A lower bound worked in full for acrylamide (C₃H₅NO) with C1–C2 at 2.2 Å, (4e, 4o)

The model geometry is planar Cs, with these bond lengths in Å: C1–C2 1.32; C2–C3 1.49; C3–N 1.36; C3–O 1.21; C1–H1 1.08; C1–H2 1.08; C2–H3 1.08; N–H4 1.01; N–H5 1.00. Angles: C3–C2–C1 121°, N–C3–C2 114°, O–C3–C2 124°, H3–C2–C1 122°, H1–C1–C2 120°, H2–C1–C2 123°, H4–N–C3 119°, H5–N–C3 123°. Dihedrals: N–C3–C2–C1 180°, C3–C2–C1–H1 0°, H4–N–C3–C2 180°. From there C1–C2 is set to 2.2 Å, the pieces moving rigidly. H is the Coulomb Hamiltonian of 4 electrons in the 4 natural orbitals of a ¹A′ CASSCF/6-31G solution, with 17 inner orbitals (15 a′, 2 a″) kept full.

Orbitals (Cs labels; main atomic weights):
1 (a′): σ(C1–C2); C2 2p 38%, C1 2p 37%
2 (a″): π(C1–C2); C2 2p 48%, C1 2p 47%
3 (a″): π*(C1–C2); C1 2p 52%, C2 2p 44%
4 (a′): σ*(C1–C2); C1 2p 36%, C2 2p 32%, C1/C2 2s 28%

With E_pq = Σ_σ a†_pσ a_qσ, and leaving out the constant energy of the nuclei and inner orbitals, H = Σ h_pq E_pq + ½ Σ (pq|rs)(E_pq E_rs − δ_qr E_ps). The integrals below, rounded to whole millihartrees (mEh), define this finite model, whose lower bounds say nothing about the continuum. Those not related to them by permutation symmetry are zero.
h₁₁ = −1717, h₂₂ = −1392, h₃₃ = −1345, h₄₄ = −1451, h₁₄ = −16, h₂₃ = −9
(11|11) = 505, (22|22) = 376, (33|33) = 401, (44|44) = 518, (11|22) = 388, (11|33) = 389, (11|44) = 499, (22|33) = 386, (22|44) = 400, (33|44) = 409
(12|12) = 31, (13|13) = 18, (14|14) = 167, (23|23) = 167, (24|24) = 25, (34|34) = 30
(11|14) = 8, (11|23) = −1, (12|24) = 1, (12|34) = 29, (13|24) = 21, (13|34) = −1, (14|22) = 5, (14|23) = 133, (14|33) = −6, (14|44) = 2, (23|33) = −14, (23|44) = −7, (24|34) = −1

Enclose its lowest singlet energy E by a trial state and a certificate short enough to check.

Energy bounds are rounded outwards (lower ones down, upper ones up), and floors on eigenvalues and the certificate's constant are rounded down. Gaps come from the printed energies.

The determinant Φ with occupations |2200⟩ has E₀ = 2h₁₁ + 2h₂₂ + (11|11) + (22|22) + 4(11|22) − 2(12|12) = −3847. These orthogonal functions have its spin:
E₃₂²Φ/2, with coupling to Φ (23|23) = 167, lies −2h₂₂ + 2h₃₃ − (22|22) + (33|33) − 4(11|22) + 4(11|33) + 2(12|12) − 2(13|13) = 149 above it
E₄₁²Φ/2, with coupling to Φ (14|14) = 167, lies −2h₁₁ + 2h₄₄ − (11|11) + (44|44) − 4(11|22) + 4(22|44) + 2(12|12) − 2(24|24) = 605 above it
E₃₁²E₄₂²Φ/4, with coupling to Φ 0
E₃₂E₄₁Φ, with squared norm 4 and coupling to Φ −2(13|24) + 4(14|23) = 490
On Φ and these, H − E₀ has the lower triangle [0; 167, 149; 167, 0, 605; 0, 167, 167, 750; 490, 474, 474, 490, 2780]. The coefficients 1, −0.54, −0.22, 0.17, −0.06 give E ≤ −3847 − 218.1466/1.3833 ≤ −4004.70. Full CI, which is numerically exact, gives E ≤ −4020.482, so the correlation energy E₀ − E is 173.482 mEh.

On 4 electrons, H is a sum over pairs of K = (h + h′)/3 + v, where h and h′ act on the pair's two electrons and v is their repulsion. A singlet has on average 3 singlet and 3 triplet pairs. Each costs at least K's lowest eigenvalue for its spin (the D condition). The normalized pair 11 has 2×(−1717)/3 + 505 = −639.7, and 12 has (−1717 − 1392)/3 + 388 ± 31. Here are K's blocks, as rounded lower triangles, each with a floor on its eigenvalues that was proved by exact elimination.
Singlet 11, 14, 22, 23, 33, 44: [−639.7; 3.8, −390.0; 31.0, 1.4, −552.0; 0, 50.0, −4.2, −359.3; 18.0, −1.4, 167.0, −24.0, −495.7; 167.0, −4.7, 25.0, −1.4, 30.0, −449.3] ≥ −739.5
Singlet 12, 13, 24, 34: [−617.3; −4.0, −613.7; 0.7, 162.0, −522.7; 154.0, −12.3, −11.0, −493.0] ≥ −736.7
Triplet 12, 13, 24, 34: [−679.3; −4.0, −649.7; 1.3, −104.0, −572.7; −112.0, 10.3, −9.0, −553.0] ≥ −744.9
Triplet 14, 23: [−724.0; 8.0, −693.3] ≥ −726.0
So E ≥ −3×739.5 − 3×744.9 = −4453.2, a gap of 249% of the correlation energy.

Holes give the Q condition. The full shell has the Fock elements F₁₁ = −1717 + 505 + 2×388 − 31 + 2×389 − 18 + 2×499 − 167 = 1124, F₂₂ = −1392 + 376 + 2×388 − 31 + 2×386 − 167 + 2×400 − 25 = 1109, F₃₃ = −1345 + 401 + 2×389 − 18 + 2×386 − 167 + 2×409 − 30 = 1209, F₄₄ = −1451 + 518 + 2×499 − 167 + 2×400 − 25 + 2×409 − 30 = 1461, F₁₄ = −8 and F₂₃ = −38, and the energy tr(h + F) = −1002. Its 4 holes have −F for h and the same repulsion, and form 3 singlet and 3 triplet pairs.
Singlet 11, 14, 22, 23, 33, 44: [−244.3; 15.1, −195.7; 31.0, 1.4, −363.3; 0, 50.0, 17.9, −219.7; 18.0, −1.4, 167.0, −1.9, −405.0; 167.0, 6.6, 25.0, −1.4, 30.0, −456.0] ≥ −559.7
Singlet 12, 13, 24, 34: [−325.3; 11.7, −370.7; 8.7, 162.0, −431.7; 154.0, −4.3, 4.7, −451.0] ≥ −568.5
Triplet 12, 13, 24, 34: [−387.3; 11.7, −406.7; −6.7, −104.0, −481.7; −112.0, 2.3, 6.7, −511.0] ≥ −579.0
Triplet 14, 23: [−529.7; 8.0, −553.7] ≥ −556.2
So E ≥ −1002 − 3×568.5 − 3×579.0 = −4444.5, a gap of 244%.

Subtracting squares first does better. Let γ_pq = ⟨E_pq⟩ and Γ_pq,rs = Σ_στ ⟨a†_pσ a†_qτ a_sτ a_rσ⟩ = Γ_qp,sr = Γ_rs,pq in a real state, so that ⟨H⟩ = Σ h_pq γ_pq + ½ Σ (pr|qs) Γ_pq,rs. ‖B‖² is ⟨B†B⟩ summed over any spin components, P†_pq = a†_p↑a†_q↓ + a†_q↑a†_p↓ (one term if p = q), and σ_pq = a†_p σ a_q with Pauli's matrices.
s₁ = ‖E₁₄ + 0.61E₂₃ + 0.52E₃₂ + 0.33E₄₁‖² = 0.1089γ₁₁ + 0.2704γ₂₂ + 0.3721γ₃₃ + γ₄₄ + 1.1089Γ₁₄,₄₁ + 0.6425Γ₂₃,₃₂ + 0.66Γ₁₁,₄₄ + 1.4426Γ₁₂,₄₃ + 1.5632Γ₁₃,₄₂ + 0.6344Γ₂₂,₃₃
s₂ = ‖E₁₂ + 0.67E₄₃ + 0.18E₁₃‖² = γ₂₂ + 0.4813γ₃₃ + 0.36γ₂₃ + Γ₁₂,₂₁ + 0.0324Γ₁₃,₃₁ + 0.4489Γ₃₄,₄₃ + 0.36Γ₁₂,₃₁ + 1.34Γ₁₃,₂₄ + 0.2412Γ₁₃,₃₄
s₃ = ‖σ₁₄ − 0.27σ₄₁ − 0.14σ₃₂‖² = 0.2187γ₁₁ + 0.0588γ₂₂ + 3γ₄₄ − 2.1458Γ₁₄,₁₄ − 1.0729Γ₁₄,₄₁ − 0.0392Γ₂₃,₂₃ − 0.0196Γ₂₃,₃₂ + 1.62Γ₁₁,₄₄ + 0.56Γ₁₂,₃₄ + 0.28Γ₁₂,₄₃ − 0.1512Γ₁₃,₂₄ − 0.0756Γ₁₃,₄₂
s₄ = ‖P†₁₁ + 0.72P†₂₂ + 0.33P†₃₃ + 0.3P†₄₄‖² = 1.7173 − γ₁₁ − 0.5184γ₂₂ − 0.1089γ₃₃ − 0.09γ₄₄ + 0.5Γ₁₁,₁₁ + 0.2592Γ₂₂,₂₂ + 0.05445Γ₃₃,₃₃ + 0.045Γ₄₄,₄₄ + 0.72Γ₁₁,₂₂ + 0.33Γ₁₁,₃₃ + 0.3Γ₁₁,₄₄ + 0.2376Γ₂₂,₃₃ + 0.216Γ₂₂,₄₄ + 0.099Γ₃₃,₄₄
s₅ = ‖σ₁₁‖² = 3γ₁₁ − 3Γ₁₁,₁₁
s₆ = ‖E₄₄ − 0.99E₃₃ + 0.91E₁₁ − 0.91E₂₂‖² = 0.8281γ₁₁ + 0.8281γ₂₂ + 0.9801γ₃₃ + γ₄₄ + 0.8281Γ₁₁,₁₁ − 1.6562Γ₁₂,₁₂ − 1.8018Γ₁₃,₁₃ + 1.82Γ₁₄,₁₄ + 0.8281Γ₂₂,₂₂ + 1.8018Γ₂₃,₂₃ − 1.82Γ₂₄,₂₄ + 0.9801Γ₃₃,₃₃ − 1.98Γ₃₄,₃₄ + Γ₄₄,₄₄
s₇ = ‖E₃₄ + 0.8E₂₄ + 0.42E₂₁ + 0.27E₃₁‖² = 0.2493γ₁₁ + 1.64γ₄₄ + 1.212γ₁₄ + 0.1764Γ₁₂,₂₁ + 0.0729Γ₁₃,₃₁ + 0.64Γ₂₄,₄₂ + Γ₃₄,₄₃ + 0.672Γ₁₂,₂₄ + 0.2268Γ₁₂,₃₁ + 0.432Γ₁₂,₃₄ + 0.84Γ₁₃,₂₄ + 0.54Γ₁₃,₃₄ + 1.6Γ₂₄,₄₃
s₈ = ‖σ₄₄ + 0.7σ₃₃‖² = 1.47γ₃₃ + 3γ₄₄ − 1.47Γ₃₃,₃₃ − 1.4Γ₃₄,₃₄ − 2.8Γ₃₄,₄₃ − 3Γ₄₄,₄₄
s₉ = ‖E₁₃ − 0.23E₁₂ + 0.09E₄₃‖² = 0.0529γ₂₂ + 1.0081γ₃₃ − 0.46γ₂₃ + 0.0529Γ₁₂,₂₁ + Γ₁₃,₃₁ + 0.0081Γ₃₄,₄₃ − 0.46Γ₁₂,₃₁ − 0.0414Γ₁₃,₂₄ + 0.18Γ₁₃,₃₄
s₁₀ = ‖E₂₄ − 0.6E₃₄ − 0.55E₂₁ + 0.09E₃₁‖² = 0.3106γ₁₁ + 1.36γ₄₄ − 1.208γ₁₄ + 0.3025Γ₁₂,₂₁ + 0.0081Γ₁₃,₃₁ + Γ₂₄,₄₂ + 0.36Γ₃₄,₄₃ − 1.1Γ₁₂,₂₄ − 0.099Γ₁₂,₃₁ + 0.18Γ₁₂,₃₄ + 0.66Γ₁₃,₂₄ − 0.108Γ₁₃,₃₄ − 1.2Γ₂₄,₄₃

In ⟨H⟩ − 165s₁ − 18.8s₂ − 25.5s₃ − 38s₄ − 10.2s₅ − 12s₆ − 21s₇ − 9.9s₈ − 8s₉ − 2s₁₀, these coefficients change:
constant: −1.7173×38 ≥ −65.26
γ₁₁: −1717 − 0.1089×165 − 0.2187×25.5 + 38 − 3×10.2 − 0.8281×12 − 0.2493×21 − 0.3106×2 ≈ −1748.94
γ₂₂: −1392 − 0.2704×165 − 18.8 − 0.0588×25.5 + 0.5184×38 − 0.8281×12 − 0.0529×8 ≈ −1447.58
γ₃₃: −1345 − 0.3721×165 − 0.4813×18.8 + 0.1089×38 − 0.9801×12 − 1.47×9.9 − 1.0081×8 ≈ −1445.69
γ₄₄: −1451 − 165 − 3×25.5 + 0.09×38 − 12 − 1.64×21 − 3×9.9 − 1.36×2 = −1767.94
γ₁₄: −32 − 1.212×21 + 1.208×2 ≈ −55.04
γ₂₃: −18 − 0.36×18.8 + 0.46×8 ≈ −21.09
Γ₁₁,₁₁: 252.5 − 0.5×38 + 3×10.2 − 0.8281×12 ≈ 254.16
Γ₁₂,₁₂: 388 + 1.6562×12 ≈ 407.87
Γ₁₂,₂₁: 31 − 18.8 − 0.1764×21 − 0.0529×8 − 0.3025×2 ≈ 7.47
Γ₁₃,₁₃: 389 + 1.8018×12 ≈ 410.62
Γ₁₃,₃₁: 18 − 0.0324×18.8 − 0.0729×21 − 8 − 0.0081×2 ≈ 7.84
Γ₁₄,₁₄: 499 + 2.1458×25.5 − 1.82×12 ≈ 531.88
Γ₁₄,₄₁: 167 − 1.1089×165 + 1.0729×25.5 ≈ 11.39
Γ₂₂,₂₂: 188 − 0.2592×38 − 0.8281×12 ≈ 168.21
Γ₂₃,₂₃: 386 + 0.0392×25.5 − 1.8018×12 ≈ 365.38
Γ₂₃,₃₂: 167 − 0.6425×165 + 0.0196×25.5 ≈ 61.49
Γ₂₄,₂₄: 400 + 1.82×12 = 421.84
Γ₂₄,₄₂: 25 − 0.64×21 − 2 = 9.56
Γ₃₃,₃₃: 200.5 − 0.05445×38 − 0.9801×12 + 1.47×9.9 ≈ 201.22
Γ₃₄,₃₄: 409 + 1.98×12 + 1.4×9.9 = 446.62
Γ₃₄,₄₃: 30 − 0.4489×18.8 − 21 + 2.8×9.9 − 0.0081×8 − 0.36×2 ≈ 27.5
Γ₄₄,₄₄: 259 − 0.045×38 − 12 + 3×9.9 = 274.99
Γ₁₁,₂₂: 31 − 0.72×38 = 3.64
Γ₁₁,₃₃: 18 − 0.33×38 = 5.46
Γ₁₁,₄₄: 167 − 0.66×165 − 1.62×25.5 − 0.3×38 = 5.39
Γ₁₂,₂₄: 2 − 0.672×21 + 1.1×2 ≈ −9.91
Γ₁₂,₃₁: −0.36×18.8 − 0.2268×21 + 0.46×8 + 0.099×2 ≈ −7.65
Γ₁₂,₃₄: 42 − 0.56×25.5 − 0.432×21 − 0.18×2 ≈ 18.29
Γ₁₂,₄₃: 266 − 1.4426×165 − 0.28×25.5 ≈ 20.83
Γ₁₃,₂₄: 58 − 1.34×18.8 + 0.1512×25.5 − 0.84×21 + 0.0414×8 − 0.66×2 ≈ 18.03
Γ₁₃,₃₄: −2 − 0.2412×18.8 − 0.54×21 − 0.18×8 + 0.108×2 ≈ −19.1
Γ₁₃,₄₂: 266 − 1.5632×165 + 0.0756×25.5 ≈ 10
Γ₂₂,₃₃: 167 − 0.6344×165 − 0.2376×38 ≈ 53.3
Γ₂₂,₄₄: 25 − 0.216×38 ≈ 16.79
Γ₂₄,₄₃: −2 − 1.6×21 + 1.2×2 = −33.2
Γ₃₃,₄₄: 30 − 0.099×38 ≈ 26.24
Sharing each, unrounded, among its equal moments gives new integrals, and a new K.
Singlet 11, 14, 22, 23, 33, 44: [−657.63; −1.66, −629.02; 3.64, 1.41, −628.62; 0, 50.00, −4.97, −537.56; 5.46, −1.41, 53.30, −24.77, −561.35; 5.39, −10.14, 16.79, −1.41, 26.24, −628.65] ≥ −658.83
Singlet 12, 13, 24, 34: [−650.16; −8.34, −646.41; −9.13, 14.02, −640.44; 19.56, −24.72, −27.11, −597.09] ≥ −658.09
Triplet 12, 13, 24, 34: [−665.10; −0.69, −662.10; −0.78, 4.02, −659.56; −1.27, 5.62, 6.09, −652.08] ≥ −665.28
Triplet 14, 23: [−651.81; 8.00, −660.53] ≥ −665.29
So E ≥ −65.26 − 3×658.83 − 3×665.29 = −4037.62, a gap of 9.9%, and with the short trial state −4037.62 ≤ E ≤ −4004.70.

What each square buys, with the weights optimized afresh each time:
square | E ≥ with those up to it | E ≥ with all but it
s₁ | −4160.0 | −4413
s₂ | −4110.5 | −4067.4
s₃ | −4097.5 | −4063.7
s₄ | −4078.2 | −4071.3
s₅ | −4075.3 | −4070.6
s₆ | −4048.0 | −4067.8
s₇ | −4045.3 | −4045.7
s₈ | −4041.8 | −4042.6
s₉ | −4035.4 | −4041.8
s₁₀ | −4035.2 | −4035.4

A semidefinite program over all squares of aa, a†a† and a†a (DQG) certifies −4025.17 (a gap of 2.7%, in 0.03 s). Adding T1 and T2′, the sums of two squares of cubic operators whose three-electron terms cancel, gives −4021.032 (a gap of 0.32%, in 0.1 s).